Gap of a frustration-free condensate with 3 modes

N bosons with annihilators a, b, c have the Hamiltonian H/N, where H = B₁†B₁ + B₂†B₂ + B₃†B₃ + 2B₄†B₄ + 2B₅†B₅ + B₆†B₆ and
B₁ = 4a² − c²
B₂ = 2ab − ac
B₃ = ab − b²
B₄ = 2ab − bc
B₅ = 4ab − c²
B₆ = 4b² − c²
Bound the least nonzero level Δ as N → ∞.

All bounds are rounded outwards (lower ones down, upper ones up). The percentage width comes from the printed bounds.

H is a sum of positive terms hᵢⱼ, one for each pair of particles. On monomials in the creation operators it acts by differentiation, and is an integer matrix. Two particles: H = [[32,0,0,0,0,−8], [0,45,−2,−2,−4,−16], [0,−2,1,0,0,0], [0,−1,0,34,0,−8], [0,−4,0,0,2,0], [−8,−8,0,−8,0,8]] on a²,ab,ac,b²,bc,c². So a pair term has norm at most 48.947.

Upper bounds. A condensate φ on which every B vanishes has zero energy. Move one boson to an eigenvector of the weighted sum of ∇B∇Bᵀ/|φ|². That state is an eigenstate of H/N up to an error of order 1/√N, so each nonzero eigenvalue x is at least Δ. For example, by amplitudes a:b:c,
1:1:2 has [[105,31,−68], [31,101,−66], [−68,−66,67]]/6, x(6x² − 273x + 2411) = 0, so Δ ≤ 11.993.

Lower bounds. H² sums products of pair terms that coincide (≥ 0), share one particle (T) or are disjoint (R ≥ 0). If T + tR ≥ κH for n particles and some fixed t, averaging over the n-subsets of N particles gives T + tR(n − 3)/(N − 3) ≥ κH(N − 2)/(n − 2). For large N the left side is at most H², so Δ ≥ κ/(n − 2). For n = 3, κ is the least generalized eigenvalue away from the zero mode. On the class of connected states on which H acts:
a³,a²b,a²c,ab²,abc,ac²,b³,b²c,bc²,c³: H = [[96,0,0,0,0,−8,0,0,0,0], [0,122,−4,−2,−4,−16,0,0,−8,0], [0,−4,34,0,0,0,0,0,0,−24], [0,−2,0,124,−2,−8,−6,−8,−16,0], [0,−8,0,−4,48,−4,0,−2,−8,−48], [−24,−16,0,−8,−2,10,0,0,0,0], [0,0,0,−2,0,0,102,0,−8,0], [0,0,0,−8,−1,0,0,38,0,−24], [0,−8,0,−16,−4,0,−24,0,12,0], [0,0,−8,0,−8,0,0,−8,0,24]], T = [[6144,0,0,0,16,−528,0,0,0,0], [0,9818,−440,−318,−424,−1248,12,24,−688,288], [0,−440,266,4,136,32,0,128,32,−432], [0,−318,4,10212,−160,−712,−882,−916,−1264,288], [96,−848,272,−320,570,48,204,258,−8,−912], [−1584,−1248,32,−712,24,290,48,64,256,0], [0,4,0,−294,34,16,6942,8,−560,0], [0,24,128,−916,129,64,24,440,64,−480], [0,−688,32,−1264,−4,256,−1680,64,328,0], [0,96,−144,96,−152,0,0,−160,0,384]], κ = −15.46
That proves nothing.

Lower bounds on Δ as n grows. Knabe's version uses only the n-particle gap ε and the pair term's norm, and the other columns are κ/(n − 2):
n | largest matrix | gap ε of H ≥ | Knabe (ε − 48.947)/(n − 2) | t = 0 | t = 1 | t = 100 | seconds
3 | 10 | 5.74 | none | fails (≈ −15) | fails (≈ −15) | fails (≈ −15) | 0.02
4 | 15 | 12.21 | none | fails (≈ −5.1) | fails (≈ −4.1) | 10.1 | 0.02
5 | 21 | 20.92 | none | fails (≈ −0.72) | 1.40 | 11.58 | 0.02
7 | 36 | 45.23 | none | 2.42 | 6.32 | 11.85 | 0.02
10 | 66 | 98.75 | 6.22 | 3.30 | 8.62 | 11.919 | 0.03
15 | 136 | 160.3 | 8.56 | 3.74 | 9.96 | 11.951 | 0.07
25 | 351 | 280.5 | 10.0 | 4.07 | 10.8 | 11.970 | 0.5

So 11.970 ≤ Δ ≤ 11.993, a width of 0.19% of the upper bound. A worst state (uncertified) at n = 25, t = 100 has mean composition 18:18:64%, against 17:17:67% (100% in all before rounding) for the best condensate above.